BC₂¹⁶⁺ as an isosceles triangle with an apex of 150°: a lower bound from the local energy, built term by term

An electron moves around these fixed nuclei, with positions (x, y, z) in bohr:
  1: charge 5 at (−0.12, 0, 0)
  2: charge 6 at (0.035, 0.58, 0)
  3: charge 6 at (0.035, −0.58, 0)
E is the ground-state energy. In atomic units, without the constant repulsion between the nuclei, H = −∇²/2 + V, where V is the sum over the nuclei of −(charge)/(distance from the nucleus). Write Δ for ∇².
A variational calculation with many Gaussians gives E ≈ −34.418 (computed). The task is to prove a lower bound without a basis set.

Terms that are alike share a coefficient, and are written as sums:
  Σ is over all the nuclei
  Σ_A is over nucleus 1
  Σ_B is over nuclei 2 and 3
  Σ_K is over the pairs (1, 2) and (1, 3), 0.60 apart
  Σ_L is over the pair (2, 3), 1.2 apart
  Σ_T is over the triple (1, 2, 3)
Inside a sum, a, b and d are the electron's distances from the first, second and third nucleus. So |∇a| = 1 and Δa = 2/a, and c = ∇a·∇b is the cosine of the angle between the directions to the two nuclei. Also r² = x² + y² + z².

The local energy of φ = exp(−S) is
  W = Hφ/φ = V + ΔS/2 − |∇S|²/2.
For any state ψ, integration by parts gives ⟨ψ|H − W|ψ⟩ = ∫|∇ψ − ψ∇φ/φ|²/2 ≥ 0, so E ≥ inf W (Barta's inequality). Here S must be finite inside the region. It may have cusps, but no kink across a surface, which would add a delta function to W. W is concave in the coefficients of S, so optimizing them is a convex problem with one constraint for each configuration, and only a few constraints are active. Adding a multiple of f to S changes W at the rate Δf/2 − ∇S·∇f. It can raise the best bound by at most its coefficient times the sum of these rates, weighted by the active constraints' Lagrange multipliers. Limits are for ε → 0⁺. Where W diverges, the constraint is that its leading coefficient is not negative, and the rates are those of that coefficient. The rates use the printed coefficients. Multipliers and optimized values are only computed. The multipliers add up to 1, apart from those where W diverges, and negligible ones are left out. “Proved” means that W ≥ the bound was verified for all configurations by interval arithmetic on boxes, with 1/r as a coordinate far away, and with each pole bounded through its coefficient. Proved bounds are rounded down, and the gaps and their percentages come from the bounds and E as printed.

Start with S = α Σ_A(a) + β Σ_B(a), a product of orbitals on all the nuclei. W's poles at the nuclei must not be negative, so α ≥ 5 and β ≥ 6. But far away all the ∇a are parallel, so |∇S|² tends to at least 289, and the best bound is only −289/2. S needs each cusp only near its own nucleus.

Each new term comes from a scan of simple ones, with additive constants sized from the variational calculation. Every candidate in turn is added, with all the coefficients roughly optimized, and one is picked by how close its bound comes to the computed E, with a penalty for a long formula. The other candidates shown are sampled afterwards, favouring those that gain, but leaving out any that beat it or nearly tie. Pairs of the candidates shown are tried too, though some may be skipped. A pair is kept only if it looks clearly better than those tried that include the term picked and have no tiny coefficient. The search also tries dropping a term that it added earlier, or changing any additive constant in it. These tries are reported only when they are adopted.

Round 1. About 180 candidates are tried for a term γf, including these:
  f = Σ_L((a − b)²/(a + b)²), Δf = Σ_L(4(a − b)/(a(a + b)²) − 4(a − b)/(b(a + b)²) + 4(1 − c)/(a + b)² − 4(a − b)²/(a(a + b)³) − 4(a − b)²/(b(a + b)³) + 12(1 + c)(a − b)²/(a + b)⁴).
  f = x/(0.05 + r²)², Δf = 24r²x/(0.05 + r²)⁴ − 20x/(0.05 + r²)³.
  f = Σ_K(1/(a² + b²)), Δf = Σ_K(−12/(a² + b²)² + 8a²/(a² + b²)³ + 8b²/(a² + b²)³ + 16abc/(a² + b²)³).
  f = ln(Σ(exp(−5a))), for which, with m for the sum, ∇m = Σ((−5 exp(−5a))∇a), Δm = Σ((25 − 10/a) exp(−5a)) and Δf = Δm/m − |∇m|²/m².
With all the coefficients optimized again:
  f | best γ | bound
  Σ_L((a − b)²/(a + b)²) | −3.8 | −56.6
  x/(0.05 + r²)² | no gain (meaning under about 1% of what is left to gain)
  Σ_K(1/(a² + b²)) | no gain
  ln(Σ(exp(−5a))) | −1.1 | −35.9
Keep ln(Σ(exp(−5a))), so that S = α Σ_A(a) + β Σ_B(a) + γ ln(Σ(exp(−5a))).
With γ = −1.11, β = 0.8 and α = 0.02, E ≥ −36 is proved, which leaves a gap of 1.6 to the computed E.
At the optimum, the active constraints are:
  (1) (−0.204, 0.299, 0), 0.31 from nucleus 1: multiplier 0.84
  (2) (0.02, 0.676, 0), 0.097 from nucleus 2: multiplier 0.16
  (3) (ε − 0.12, 0, 0), on nucleus 1: εW → α − 4.55γ − 5 (to three digits), multiplier 0.12

Round 2. About 170 candidates are tried for a term δf, including these:
  f = x/(0.2 + r²)², Δf = 24r²x/(0.2 + r²)⁴ − 20x/(0.2 + r²)³.
  f = ln(1.5 Σ_A(exp(−3a)) + Σ_B(exp(−3a))).
  f = Σ_T(ln(a + b + d)).
  f = ln(0.03 Σ_A(exp(−3a)) + Σ_B(exp(−3a))).
  f = Σ_L((a − b)²/(a + b)²).
With all the coefficients optimized again:
  f | rates at (1), (2), (3) | weighted sum | best δ | bound
  x/(0.2 + r²)² | 33, 3.3, 0 | 28 | 0.0058 | −35.81
  ln(1.5 Σ_A(exp(−3a)) + Σ_B(exp(−3a))) | −0.12, −3.7, −2.5 | −0.99 | −0.93 | −35.23
  Σ_T(ln(a + b + d)) | 0.44, −5.2, 0.83 | −0.36 | −0.28 | −35.90
  ln(0.03 Σ_A(exp(−3a)) + Σ_B(exp(−3a))) | −1.9, −8.5, −0.25 | −3.0 | −0.15 | −35.60
  Σ_L((a − b)²/(a + b)²) | −0.033, −3.8, 0 | −0.64 | −0.17 | −35.93
Keep ln(1.5 Σ_A(exp(−3a)) + Σ_B(exp(−3a))), so that S = α Σ_A(a) + β Σ_B(a) + γ ln(Σ(exp(−5a))) + δ ln(1.5 Σ_A(exp(−3a)) + Σ_B(exp(−3a))).
With δ = −0.9, γ = −0.73, β = 0.47 and α = −0.35, E ≥ −35.25 is proved, which leaves a gap of 0.83.
At the optimum, the active constraints are:
  (1) (−0.29, 0, 0), 0.17 from nucleus 1: multiplier 0.43
  (2) (0.12, 0, 0), 0.24 from nucleus 1: multiplier 0.28
  (3) (−0.2, 0.25, 0), 0.26 from nucleus 1: multiplier 0.17
  (4) (−0.05, 0.6, 0), 0.087 from nucleus 2: multiplier 0.12

Round 3. About 160 candidates are tried for a term ηf, including these:
  f = Σ_K(1/(a + b)), Δf = Σ_K(−2/(a(a + b)²) − 2/(b(a + b)²) + 4(1 + c)/(a + b)³).
  f = Σ_T(ln(a + b + d)).
  f = Σ_K(ab/(a + b)), Δf = Σ_K(2a/(b(a + b)) + 2b/(a(a + b)) + 2c/(a + b) − 2a(2 + c)/(a + b)² − 2b(2 + c)/(a + b)² + 4ab(1 + c)/(a + b)³).
  f = Σ_L((a − b)⁴), Δf = Σ_L(8(a − b)³/a − 8(a − b)³/b + 24(1 − c)(a − b)²).
  f = Σ_A(ln(1 + a)), Δf = Σ_A(2/(a(1 + a)) − 1/(1 + a)²).
  f = Σ_B(ln(1 + a)), Δf = Σ_B(2/(a(1 + a)) − 1/(1 + a)²).
With all the coefficients optimized again:
  f | rates at (1), (2), (3), (4) | weighted sum | best η | bound
  Σ_K(1/(a + b)) | 14, 6.3, −1.4, −2.9 | 7.2 | 0.056 | −35.04
  Σ_T(ln(a + b + d)) | −2.7, 0.77, 0.52, 0.93 | −0.75 | −0.40 | −35.03
  Σ_K(ab/(a + b)) | −1.3, −1.5, −0.47, 2.7 | −0.73 | −0.23 | −35.08
  Σ_L((a − b)⁴) | 0, 0, 2.3, −29 | −3.1 | −0.072 | −35.13
  Σ_A(ln(1 + a)) | −0.35, −0.66, 0.24, −0.26 | −0.33 | −1.0 | −34.98
  Σ_B(ln(1 + a)) | −2.0, 0.92, 0.60, 3.5 | −0.080 | no gain
Keep Σ_A(ln(1 + a)), so that S = α Σ_A(a) + β Σ_B(a) + γ ln(Σ(exp(−5a))) + δ ln(1.5 Σ_A(exp(−3a)) + Σ_B(exp(−3a))) + η Σ_A(ln(1 + a)).
With η = −1, δ = −1, γ = −0.71, β = 0.44 and α = 0.32, E ≥ −35 is proved, which leaves a gap of 0.58.
At the optimum, the active constraints are:
  (1) (0.13, 0, 0), 0.25 from nucleus 1: multiplier 0.61
  (2) (−0.09, 0.66, 0), 0.15 from nucleus 2: multiplier 0.24
  (3) (−0.24, 0, 0), 0.12 from nucleus 1: multiplier 0.12
  (4) (−0.21, 0.27, 0), 0.28 from nucleus 1: multiplier 0.03
  (5) (ε − 0.12, 0, 0), on nucleus 1: εW → α − 4.55γ − 2.46δ + η − 5 (to three digits), multiplier 0.68

Round 4. About 160 candidates are tried for a term ζf, including these:
  f = Σ_B(a²/(1 + a)), Δf = Σ_B(6/(1 + a) − 6a/(1 + a)² + 2a²/(1 + a)³).
  f = Σ_K(ab/(a + b)).
  f = Σ_T(abd/(a + b + d)³).
  f = Σ_L((a − b)²/(a + b)²).
  f = Σ_L(ab/(0.1 + a + b)), Δf = Σ_L(2a/(b(0.1 + a + b)) + 2b/(a(0.1 + a + b)) + 2c/(0.1 + a + b) − 2a(2 + c)/(0.1 + a + b)² − 2b(2 + c)/(0.1 + a + b)² + 4ab(1 + c)/(0.1 + a + b)³).
  f = Σ_L((a − b)²), Δf = Σ_L(12 − 4a/b − 4b/a − 4c).
With all the coefficients optimized again:
  f | rates at (1), (2), (3), (4), (5) | weighted sum | best ζ | bound
  Σ_B(a²/(1 + a)) | 1.7, −2.5, −0.67, 0.42, 0 | 0.37 | 0.43 | −34.86
  Σ_K(ab/(a + b)) | −1.63, −2.36, 2.04, −0.545, 2.00 | 0.028 | no gain
  Σ_T(abd/(a + b + d)³) | −0.30, −0.088, −0.019, −0.11, 0.21 | −0.067 | −0.44 | −34.97
  Σ_L((a − b)²/(a + b)²) | 2.8, 2.2, 2.0, −0.42, 0 | 2.5 | 0.11 | −34.80
  Σ_L(ab/(0.1 + a + b)) | −0.29, −0.38, −1.0, 0.31, 0 | −0.38 | −0.38 | −34.91
  Σ_L((a − b)²) | 3.9, −8.5, 3.3, −0.83, 0 | 0.71 | no gain
Keep Σ_L((a − b)²/(a + b)²), so that S = α Σ_A(a) + β Σ_B(a) + γ ln(Σ(exp(−5a))) + δ ln(1.5 Σ_A(exp(−3a)) + Σ_B(exp(−3a))) + η Σ_A(ln(1 + a)) + ζ Σ_L((a − b)²/(a + b)²).
With ζ = 0.1, η = −1.6, δ = −1.3, γ = −0.622, β = 0.35 and α = 0.58, E ≥ −34.81 is proved, which leaves a gap of 0.39.
At the optimum, the active constraints are:
  (1) (0.01, 0, 0.26), 0.29 from nucleus 1: multiplier 0.83
  (2) (−0.08, 0.57, 0), 0.12 from nucleus 2: multiplier 0.14
  (3) (−0.22, 0.25, 0), 0.27 from nucleus 1: multiplier 0.03
  (4) (ε − 0.12, 0, 0), on nucleus 1: εW → α − 4.55γ − 2.46δ + η − 5 (to three digits), multiplier 1.4
  (5) (0.035 + ε, 0.58, 0), on nucleus 2: εW → β − 4.75γ − 2.35δ − 3.45ζ − 6 (to three digits), multiplier 0.3

Round 5. About 150 candidates are tried for a term κf, including these:
  f = Σ_T(ln(a² + b² + d²)).
  f = Σ_L(ab/(a + b)), Δf = Σ_L(2a/(b(a + b)) + 2b/(a(a + b)) + 2c/(a + b) − 2a(2 + c)/(a + b)² − 2b(2 + c)/(a + b)² + 4ab(1 + c)/(a + b)³).
  f = Σ_L((a − b)⁴).
  f = 1/Σ(a), for which, with m for the sum, ∇m = Σ((1)∇a), Δm = Σ(2/a) and Δf = 2|∇m|²/m³ − Δm/m².
With all the coefficients optimized again:
  f | rates at (1), (2), (3), (4), (5) | weighted sum | best κ | bound
  Σ_T(ln(a² + b² + d²)) | −0.45, 0.13, −0.40, 0, 0 | −0.37 | −0.026 | −34.79
  Σ_L(ab/(a + b)) | −0.85, 1.9, 0.27, 0, 1.0 | −0.13 | −0.061 | −34.79
  Σ_L((a − b)⁴) | 0, −4.0, 2.2, 0, −6.2 | −2.4 | −0.045 | −34.72
  1/Σ(a) | 1.9, −0.36, 0.51, −0.69, −0.32 | 0.48 | 0.095 | −34.76
Keep Σ_L((a − b)⁴), so that S = α Σ_A(a) + β Σ_B(a) + γ ln(Σ(exp(−5a))) + δ ln(1.5 Σ_A(exp(−3a)) + Σ_B(exp(−3a))) + η Σ_A(ln(1 + a)) + ζ Σ_L((a − b)²/(a + b)²) + κ Σ_L((a − b)⁴).
With κ = −0.045, ζ = 0.086, η = −1.7, δ = −1.1, γ = −0.655, β = 0.37 and α = 1.02, E ≥ −34.74 is proved, which leaves a gap of 0.32.

In all, S = 1.02 Σ_A(a) + 0.37 Σ_B(a) − 0.655 ln(Σ(exp(−5a))) − 1.1 ln(1.5 Σ_A(exp(−3a)) + Σ_B(exp(−3a))) − 1.7 Σ_A(ln(1 + a)) + 0.086 Σ_L((a − b)²/(a + b)²) − 0.045 Σ_L((a − b)⁴)
gives E ≥ −34.74. The gap is 0.94% of the binding energy, −E.